The three lowest ²P° levels of Fe²³⁺, by Lehmann's method

Fe²³⁺ has three electrons around a clamped point nucleus of charge Z = 26. In the continuum, H = Σᵢ(pᵢ²/2 − 26/rᵢ) + Σᵢ<ⱼ 1/rᵢⱼ hartree. The sector ²P° has spin 1/2, L = 1 and odd parity, with multiplets at E₁ ≤ E₂ ≤ …. Enclose E₁, E₂ and E₃.

Bounds and ranges are rounded outwards (lower ends down, upper ends up), with c and η rounded up. Gaps and the last table's ranges come from the printed numbers.

For a large nuclear charge Z, first-order perturbation theory gives:
order as Z → ∞ | configuration | energy | at Z = 26
1 | 1s²2p | −(9/8)Z² + 1.0935Z | −732.07
2 | 1s²3p | −(19/18)Z² + 0.8381Z | −691.76
3 | 1s²4p | −(33/32)Z² + 0.7462Z | −677.72
4 | 1s²5p | −(51/50)Z² + 0.7031Z | −671.24

Lehmann's method needs a proved count of the ²P° levels below some ρ. Bazley's inequality 1/r₁₂ ≥ P(P r₁₂ P)⁻¹P gives solvable Hamiltonians below H, where P projects on pairs from a set of hydrogenic and compact Slater-type orbitals. All omitted orbitals of each l are lowered to the first of them (marked ≥) and feel no repulsion, so the lowest state that uses one is infinitely degenerate, and caps every bound.
orbitals | states | cap (core + omitted orbitals) | E₁ ≥ | E₂ ≥ | E₃ ≥ | E₄ ≥
no repulsion | – | – | −760.5 | −713.556 | −697.125 | −689.52
1s, 2p–5p | 68 | ¹S + ≥6p at −673.423 | −738.191 | −696.947 | −682.580 | −675.980
1s, 2p–6p + 5 compact | 469 | ¹S + ≥7p at −667.365 | −733.653 | −692.987 | −678.818 | −672.270
1s, 2p–6p + 25 compact | 6723 | ¹S + ≥7p at −667.019 | −732.852 | −692.381 | −678.280 | −671.794
1s, 2p–9p + 25 compact | 9408 | ¹S + ≥10p at −663.501 | −732.854 | −692.376 | −678.259 | −671.745

From above, 500 Gaussians exp(−Σ aᵢⱼ rᵢ·rⱼ) times one component of a vector u, with u linear in the rᵢ, projected on ²P°, give E₁ ≤ −732.59967, E₂ ≤ −692.10897 and E₃ ≤ −677.9918. E₁ and E₂ are at least 40 apart; E₂ and E₃ are at least 13 apart; E₃ and E₄ are at least 6.2 apart. So exactly three levels lie below ρ = −671.745.

If (H − x)(H − ρ)/(H + c) is negative on a j-dimensional trial space, with H + c > 0, at least j levels lie between x and ρ. For normalized Ritz vectors ψᵢ with values Uᵢ, the inverse is needed only on Rᵢ = (H − Uᵢ)ψᵢ, and only from above (Goerisch). Split H into kinetic and potential energy, T + V. In this sector H ≥ −732.852, so a dilation gives 0.78T + V ≥ −732.852/0.78. Hence H + c ≥ 0.22(T + 400) for c = 1028 ≥ 0.22 × 400 + 732.852/0.78. Heat kernels then give a matrix η ≥ ⟨Rᵢ,(T + 400)⁻¹Rⱼ⟩. As (ρ + c)/0.22 ≤ 1620, level i loses about 1620ηᵢᵢ/(ρ − Uᵢ) while that is well below the spacings. Otherwise a higher vector's loss can drag down the levels beneath it. The proved bounds solve the whole 3×3 problem, in ball arithmetic.
20 Gaussians (1.7 s):
  U₁ = −731.405, ‖R₁‖² = 81500, η₁₁ = 0.938, proved E₁ ≥ −809.4
  U₂ = −691.251, ‖R₂‖² = 80000, η₂₂ = 0.776, proved E₂ ≥ −756.5
  U₃ = −677.257, ‖R₃‖² = 79500, η₃₃ = 0.714, proved E₃ ≥ −742.1
60 Gaussians (4.6 s):
  U₁ = −732.565, ‖R₁‖² = 24400, loss ≈ 1620 × 0.0330/60.8 = 0.88, proved E₁ ≥ −733.448
  U₂ = −692.077, ‖R₂‖² = 23400, loss ≈ 1620 × 0.0298/20.3 = 2.4, proved E₂ ≥ −694.62
  U₃ = −677.957, ‖R₃‖² = 23100, loss ≈ 1620 × 0.0285/6.21 = 7.4, proved E₃ ≥ −685.03
200 Gaussians (25 s):
  U₁ = −732.5992, ‖R₁‖² = 4840, loss ≈ 1620 × 4.86×10⁻⁴/60.9 = 0.013, proved E₁ ≥ −732.6122
  U₂ = −692.1086, ‖R₂‖² = 4250, loss ≈ 1620 × 4.13×10⁻⁴/20.4 = 0.033, proved E₂ ≥ −692.1416
  U₃ = −677.991, ‖R₃‖² = 4020, loss ≈ 1620 × 5.18×10⁻⁴/6.25 = 0.13, proved E₃ ≥ −678.126
500 Gaussians (130 s):
  U₁ = −732.59967, ‖R₁‖² = 834, loss ≈ 1620 × 6.18×10⁻⁵/60.9 = 0.0016, proved E₁ ≥ −732.60132
  U₂ = −692.10897, ‖R₂‖² = 763, loss ≈ 1620 × 6.05×10⁻⁵/20.4 = 0.0048, proved E₂ ≥ −692.11379
  U₃ = −677.9918, ‖R₃‖² = 775, loss ≈ 1620 × 7.59×10⁻⁵/6.25 = 0.020, proved E₃ ≥ −678.0116

Lower bounds with 500 Gaussians, and gaps relative to binding energies of about 72.7, 32.2 and 18.1:
method | E₁ | E₂ | E₃
comparison Hamiltonian | −732.852 (0.35%) | −692.376 (0.83%) | −678.259 (1.5%)
Lehmann without the weight 1/(H + c) | −802.3 (96%) | −746.6 (169%) | −729.3 (283%)
one vector, ρ = the next comparison level | −732.60201 (0.0032%) | −692.11592 (0.022%) | −678.0116 (0.11%)
one vector, ρ = the bound just proved for the level above | −732.60200 (0.0032%) | −692.11580 (0.021%) | −678.0116 (0.11%)
all three vectors together | −732.60132 (0.0023%) | −692.11379 (0.015%) | −678.0116 (0.11%)
For E₁, moving ρ from −692.376 to −671.745 by including the higher vectors narrows the gap by a factor of 1.4.

The ²P° continuum starts at the lowest ¹S level of Fe²⁴⁺, which a separate calculation puts in [−659.9074, −659.9073]. The best enclosures follow, with each binding energy also written as 288/ν². The last two columns are the trial states', and uncertified.
i | Eᵢ | Eᵢ − E₁ | binding | ν | ⟨Σrᵢ⟩ | repulsion
1 | [−732.60132, −732.59967] | 0 | [72.6922, 72.6941] | [1.990428, 1.990455] | 0.323 | 27.37
2 | [−692.11379, −692.10897] | [40.4858, 40.4924] | [32.2015, 32.2065] | [2.99036, 2.99060] | 0.634 | 21.10
3 | [−678.0116, −677.9918] | [54.588, 54.610] | [18.084, 18.105] | [3.9883, 3.9907] | 1.07 | 18.87